Bounds on ground-state correlations in the ionic Hubbard model on a chain with four-rings and five sites per cell at n = 3/10

Spin-½ electrons move on an infinite one-dimensional lattice with sites A, B, C, D and E in each cell. Each cell's bonds, with the far end's cell offset in brackets, are of three types:
  α: A–C, B–C
  β: A–E, B–E
  γ: C–D, C–D(1)
Coordination numbers are 2 for A, B, D and E, and 4 for C.

  H = −Σ_bonds t T_ij + Σ_sites [U d_i + ε n_i],

with T_ij = Σ_σ (c†_iσ c_jσ + h.c.), n_i = n_i↑ + n_i↓ and d_i = n_i↑ n_i↓. Here t = 1 and U = 1; ε = 3 on A, B and D; ε = −3 on C and E. There are n = 3/10 electrons per site, or 3/2 per cell, and e is the ground-state energy per site. What can be proved about ⟨d(A0)⟩ and ⟨n(D0)⟩ and about other local means, in any ground state averaged over the translations and point symmetries of H? Sites are named by position, so B1 is site B of cell 1.

Bounds and proved ranges are rounded outwards (lower ends down, upper ends up). Percentages and ratios come from the printed numbers.

Averaging also over spin rotations changes none of the means bounded here. The state's expectation values (moments) have the given density, and obey four more kinds of constraint. Minimizing and maximizing a mean over all symmetric moments that do so is a semidefinite program, whose dual certifies the range.

Positivity: ⟨O†O⟩ ≥ 0 for every O on one bond, and for all linear combinations of the following. Operators are taken from windows: those of radius 0 to 4, counted in bonds, around the site E0 hold 1, 3, 4, 6 and 8 sites. The largest supplies c_i; b_i. That of radius 3 supplies S_i; {n_i, n_i²}; c_i c_i; c†_i c_j; c_i c_j; ñ_i c_j; S_i c_j; c†_i c_j c_j; S_i S_j; S_i c_l; ñ_i c_l. Here a pair i, j is a bond; l is two bonds from i; ñ_i = n_i − 1; b_iσ = (2n_i,−σ − 1)c_iσ; S is the spin. Adjoints and all spin components are included. Positivity is also imposed for all O on the sites A0 B0 C0, A0 B0 E0, A0 C0 E0, A0 C0 D0, C0 D0 D1 and C0 C1 D1. These involve 789 moments and give e ≥ −1.12342.

Energy: a ground state lies below every trial state. Uncorrelated sites, filled at random so as to minimize just the on-site terms, have energy −0.9. A Hartree–Fock state (local spins up to 0.16, a net spin of 0.05 per site) gives e ≤ −1.10165. Matrix-product states of bond dimension 16, 40 and 100 give e ≤ −1.11258, −1.11333 and −1.11350. So the moments' energy is held below −1.11350.

Stationarity: ⟨[H, O]⟩ = 0 for every number-conserving O. A search among O of low degree gave 44 independent equations with no new moments, raising the bound to −1.12284. Of six simple examples, the three most violated without stationarity follow. We write P_ij = c†_i↑ c†_i↓ c_j↓ c_j↑ + h.c., X_ij = Σ_σ (c†_iσ c_jσ + h.c.) n_i,−σ, Y_ij = Σ_σ (c†_iσ c_jσ + h.c.)(n_i,−σ − n_j,−σ)², S_ij = ½ c†_i σ c_j + h.c. (σ being the Pauli matrices) and R_kij = c†_k↑ c†_k↓ (c_i↓ c_j↑ + c_j↓ c_i↑) + h.c.
O = Σ_σ c†_iσ c_jσ − h.c., with i = C0, j = A0, gives after merging equivalent terms
  −2⟨n(A0)⟩ + 2⟨n(C0)⟩ − ⟨T(A0,B0)⟩ − 6⟨T(A0,C0)⟩ − ⟨X(A0,C0)⟩ + ⟨X(C0,A0)⟩ − 2⟨T(A0,D0)⟩ + ⟨T(C0,E0)⟩ = 0.
From the best trial state's unrounded means these terms are about −0.113, 1.648, −0.112, −2.503, −0.011, 0.127, −0.163 and 1.127, which cancel to three decimals. Without stationarity, the moments found at the lowest and highest ⟨d(A0)⟩ make it 0.08 and −0.29.
O = Σ_σ n_i,−σ c†_iσ c_jσ − h.c., with i = A0, j = C0, gives after merging equivalent terms
  4⟨d(A0)⟩ + ⟨X(A0,B0)⟩ − ⟨n(A0) n(C0)⟩ + 4⟨S(A0)·S(C0)⟩ + 2⟨P(A0,C0)⟩ + 6.5⟨X(A0,C0)⟩ − 0.5⟨X(C0,A0)⟩ + 0.5⟨Y(A0,C0)⟩ + 2⟨X(A0,D0)⟩ − 0.5⟨n(A0) T(C0,E0)⟩ + 2⟨S(A0)·S(C0,E0)⟩ + ⟨R(A0,C0,E0)⟩ = 0.
From the best trial state's unrounded means these terms are about 0.003, 0.003, −0.023, −0.066, 0.030, 0.069, −0.063, 0.069, 0.004, −0.016, −0.049 and 0.039, which cancel to three decimals. Without stationarity, the moments found at the lowest and highest ⟨d(A0)⟩ make it −0.14 and 0.26.
O = Σ_σ c†_iσ c_jσ − h.c., with i = E0, j = A0, gives after merging equivalent terms
  −2⟨n(A0)⟩ + 2⟨n(E0)⟩ − ⟨T(A0,B0)⟩ − 6⟨T(A0,E0)⟩ − ⟨X(A0,E0)⟩ + ⟨X(E0,A0)⟩ + ⟨T(C0,E0)⟩ = 0.
From the best trial state's unrounded means these terms are about −0.11250, 1.02804, −0.11248, −1.96344, −0.00786, 0.04168 and 1.12681, with sum 0.00025. Without stationarity, the moments found at the lowest and highest ⟨d(A0)⟩ make it 0.07 and −0.19.

Stability: the state is a ground state of H − μN for some chemical potential μ, so ⟨O†[H − μN, O]⟩ ≥ 0. This is imposed for linear combinations of one-site operators from the window of radius 3. Since μ is unknown, they have to conserve N. For Hermitian O it is the sum rule ⟨[O, [H, O]]⟩ ≥ 0:
  O = d(A0) gives ⟨X(A0,C0)⟩ + ⟨X(A0,E0)⟩ ≥ 0;
  O = n(A0) gives ⟨T(A0,C0)⟩ + ⟨T(A0,E0)⟩ ≥ 0.

The table has the proved ranges as constraints are added, and then as some are weakened again.
constraints | ⟨d(A0)⟩ | ⟨n(D0)⟩ | seconds
single bonds and energy | 0.0000 to 0.0151 | 0.0025 to 0.2306 | 0.1
positivity and energy | 0.0000 to 0.0046 | 0.0212 to 0.1019 | 6
+ stationarity | 0.0003 to 0.0023 | 0.0458 to 0.0648 | 5
+ stability | 0.0003 to 0.0023 | 0.0458 to 0.0648 | 6
all four, with the mean-field ceiling −1.10165 | 0.0001 to 0.0043 | 0.0354 to 0.0740 | 6
no energy ceiling | 0.0000 to 0.2348 | 0.0000 to 1.2080 | 5
no energy ceiling and no stability | 0.0000 to 0.3466 | 0.0000 to 1.4128 | 5
For ⟨n(D0)⟩, stationarity narrows the range by 76%. With no ceiling it is 64 times as wide, and there stability cuts 14% of the range.

With all constraints, the proved ranges are these, beside uncertified values.
mean | bonds apart | proved range | best trial state | mean field
⟨n(D0)⟩ | 0 | 0.0458 to 0.0648 | 0.0494 | 0.0523
⟨n(C0)⟩ | 0 | 0.750 to 0.893 | 0.824 | 0.821
⟨n(A0)⟩ | 0 | 0.0503 to 0.0601 | 0.0563 | 0.0589
⟨n(E0)⟩ | 0 | 0.439 to 0.593 | 0.514 | 0.509
⟨d(A0)⟩ | 0 | 0.0003 to 0.0023 | 0.0006 | 0.0008
⟨d(E0)⟩ | 0 | 0.007 to 0.044 | 0.018 | 0.039
⟨d(D0)⟩ | 0 | 0.0001 to 0.0042 | 0.0005 | 0.0007
⟨d(C0)⟩ | 0 | 0.063 to 0.146 | 0.092 | 0.164
⟨T(A0,E0)⟩ | 1 | 0.283 to 0.347 | 0.327 | 0.339
⟨T(A0,C0)⟩ | 1 | 0.366 to 0.435 | 0.417 | 0.433
⟨T(C0,D0)⟩ | 1 | 0.310 to 0.409 | 0.331 | 0.345
⟨S(A0)·S(E0)⟩ | 1 | −0.0118 to −0.0037 | −0.0089 | −0.0081
⟨S(C0)·S(D0)⟩ | 1 | −0.025 to −0.002 | −0.009 | −0.011
⟨S(A0)·S(C0)⟩ | 1 | −0.022 to −0.010 | −0.016 | −0.016
⟨n(A0) n(C0)⟩ | 1 | 0.017 to 0.031 | 0.023 | 0.023
⟨n(A0) n(E0)⟩ | 1 | 0.0083 to 0.0174 | 0.0124 | 0.0119

The sign of the spin correlation is antiferromagnetic for ⟨S(A0)·S(E0)⟩, ⟨S(C0)·S(D0)⟩ and ⟨S(A0)·S(C0)⟩. The ranges prove, for instance, ⟨n(C0)⟩ > ⟨n(D0)⟩, ⟨n(C0)⟩ > ⟨n(A0)⟩, ⟨n(C0)⟩ > ⟨n(E0)⟩ and ⟨n(E0)⟩ > ⟨n(D0)⟩. They exclude the mean-field value of ⟨d(C0)⟩. The energy itself is known to 4.4% of the 0.21350 gained over the uncorrelated sites: −1.12284 ≤ e ≤ −1.11350.